How small can U⁵²⁺ be?

U⁵²⁺ (zirconium-like uranium) has 40 electrons and a fixed nucleus, with H = Σᵢ(−½∇ᵢ² − 92/rᵢ) + W (continuum, nonrelativistic, atomic units), where W sums 1/rᵢⱼ over 780 pairs. What do bounds on energies prove about ⟨Σrᵢ⟩, ⟨Σrᵢ²⟩ and ⟨Σ1/rᵢ²⟩ in an exact ground state, of energy E?

Bounds are rounded outwards (lower ones down, upper ones up), as are the two percentages that pin ⟨Σ1/rᵢ²⟩. The gap and percentages come from the printed numbers.

The Hartree–Fock determinant [Kr] 4d⁴ ⁵D gives E ≤ −23688. So for an observable A and any number t, a lower bound L on H + tA gives, in the ground state, t⟨A⟩ ≥ L − E ≥ L + 23688. Smearing the 40 electrons to Gaussians of width s lowers their repulsion, and their difference from a screening charge (charges q shaped like exp(−r²/a²)) has a positive Coulomb energy. Dropping that square gives Onsager's inequality W ≥ Σᵢu(rᵢ) − D, with u(r) = maxₛ[Σq erf(r/√(a² + s²))/r − 1/(√(2π)s)] and D = ΣΣqq′/√(π(a² + a′²)). That leaves independent electrons, whose lowest levels we add up. At t = 0, (q, a) = (1.7, 0.016), (5.4, 0.043), (16.5, 0.11), (16.3, 0.27) gives D ≤ 4604.13 (the unrounded sum of self-energies near 72.1, 271, 987, 393 and cross terms near 226, 285, 116, 851, 363, 1041). At a few radii, with one term for each Gaussian and the smeared electron's self-energy last, adding the terms as rounded:

r | best s | u(r) | screened charge 92 − ru
0.01 | 0.011 | 91 + 135 + 168 + 68 − 36 = 426 | 87.7
0.02 | 0.014 | 69 + 126 + 166 + 68 − 28 = 401 | 84.0
0.05 | 0.023 | 33.6 + 92.1 + 155.4 + 67.1 − 17.3 = 330.9 | 75.5
0.1 | 0.037 | 17.0 + 53.3 + 128.2 + 64.6 − 10.8 = 252.3 | 66.8
0.2 | 0.067 | 8.5 + 27.0 + 80.2 + 56.3 − 6.0 = 166.0 | 58.8
0.5 | 0.19 | 3.40 + 10.80 + 32.96 + 31.55 − 2.10 = 76.61 | 53.7

Lower bounds on the filled levels of −½∇² − 92/r + u are 1s² −3822.60, 2s² −752.04, 2p⁶ −732.84, 3s² −262.72, 3p⁶ −253.41, 3d¹⁰ −235.92, 4s² −125.88, 4p⁶ −121.56, 4d⁴ −113.73, so E ≥ −19387.46 − 4604.13 ≥ −23992. That gap, 304 or 1.3% of the upper bound's size, gets divided by t, so t can't be small, while a large t distorts the atom.

The virial theorem puts the kinetic energy at T ≤ 23992. Hardy's inequality gives ⟨Σ1/rᵢ²⟩ ≤ 8T ≤ 191936. Filling oscillator shells, 2 × 1.5 + 6 × 2.5 + 12 × 3.5 + 20 × 4.5 = 150, gives ⟨Σrᵢ²⟩ ≥ 150²/2T ≥ 0.46. Filling hydrogenic ones gives ⟨Σ1/rᵢ⟩ ≤ 2√((2/2 + 8/8 + 18/18 + 12/32)T) ≤ 570, so ⟨Σrᵢ⟩ ≥ 40²/570 ≥ 2.80. Adding tA to the one-electron potential, and refitting the screening, gives, around the best t:

A | t | L | ⟨A⟩
Σ1/rᵢ² | −0.015 | −24711 | ≤ 68200
Σ1/rᵢ² | −0.03 | −25542 | ≤ 61800
Σ1/rᵢ² | −0.07 | −28679 | ≤ 71300
Σ1/rᵢ² | 0.02 | −23164 | ≥ 26200
Σ1/rᵢ² | 0.05 | −22124 | ≥ 31280
Σ1/rᵢ² | 0.1 | −20754 | ≥ 29340
Σrᵢ | 200 | −22666 | ≥ 5.11
Σrᵢ | 500 | −20875 | ≥ 5.62
Σrᵢ | 1000 | −18287 | ≥ 5.40
Σrᵢ² | 500 | −23205 | ≥ 0.96
Σrᵢ² | 1000 | −22617 | ≥ 1.07
Σrᵢ² | 2000 | −21689 | ≥ 0.99

With the term 1000r², (q, a) = (1.7, 0.016), (5.3, 0.043), (17.4, 0.12), (15.6, 0.18) gives D ≤ 5277.73 and, per electron, the lower bounds 1s² −3800.50, 2s² −724.26, 2p⁶ −706.51, 3s² −216.07, 3p⁶ −208.95, 3d¹⁰ −196.49, 4f¹² −33.25, so H + tA ≥ −17338.32 − 5277.73 ≥ −22617. Hence ⟨Σrᵢ²⟩ ≥ (−22617 + 23688)/1000 ≥ 1.07. Compared with t = 0, this filling has 12 more in 4f, with 2 fewer in 4s, 6 fewer in 4p and 4 fewer in 4d.

With the term 500r, (q, a) = (1.5, 0.015), (5, 0.041), (16.6, 0.11), (16.9, 0.18) gives D ≤ 5355.69 and, per electron, the lower bounds 1s² −3787.97, 2s² −691.97, 2p⁶ −677.86, 3s² −164.31, 3p⁶ −158.81, 3d¹⁰ −149.57, 4f¹² 23.82, so H + tA ≥ −15518.38 − 5355.69 ≥ −20875. Hence ⟨Σrᵢ⟩ ≥ (−20875 + 23688)/500 ≥ 5.62.

The term −0.03/r² lowers the effective l of s states to √(¼ − 0.06) − ½ = −0.064. Then (q, a) = (1.6, 0.014), (5.6, 0.042), (16.6, 0.11), (16, 0.27) gives D ≤ 4642.77 and, per electron, the lower bounds 1s² −4410.92, 2s² −814.87, 2p⁶ −750.38, 3s² −277.88, 3p⁶ −257.76, 3d¹⁰ −238.23, 4s² −131.20, 4p⁶ −123.23, 4d⁴ −114.71, so H + tA ≥ −20899.10 − 4642.77 ≥ −25542. Hence ⟨Σ1/rᵢ²⟩ ≤ (−25542 + 23688)/(−0.03) ≤ 61800.

For comparison, per electron in the determinant's (not canonical) orbitals:

subshell | ⟨1/r²⟩ | ⟨r⟩ | ⟨r²⟩
1s | 16757 | 0.0164 | 0.000361
2s | 1904 | 0.0687 | 0.00552
2p | 636 | 0.0579 | 0.00406
3s | 461 | 0.168 | 0.0323
3p | 154 | 0.160 | 0.0294
3d | 89.6 | 0.138 | 0.0221
4s | 155 | 0.330 | 0.122
4p | 51.7 | 0.326 | 0.120
4d | 29.8 | 0.312 | 0.111
sum over all 40 | 44619 | 7.06 | 1.91

So ⟨Σ1/rᵢ²⟩, of which 1s supplies 75%, is pinned between 70% and 139% of the determinant's value. The bound on ⟨Σrᵢ⟩ reaches 80% (from T alone, 40%), and that on ⟨Σrᵢ²⟩, of which 4p supplies 38%, reaches 56% (from T alone, 24%). Neither gets an upper bound, since for t < 0 the energy is unbounded below.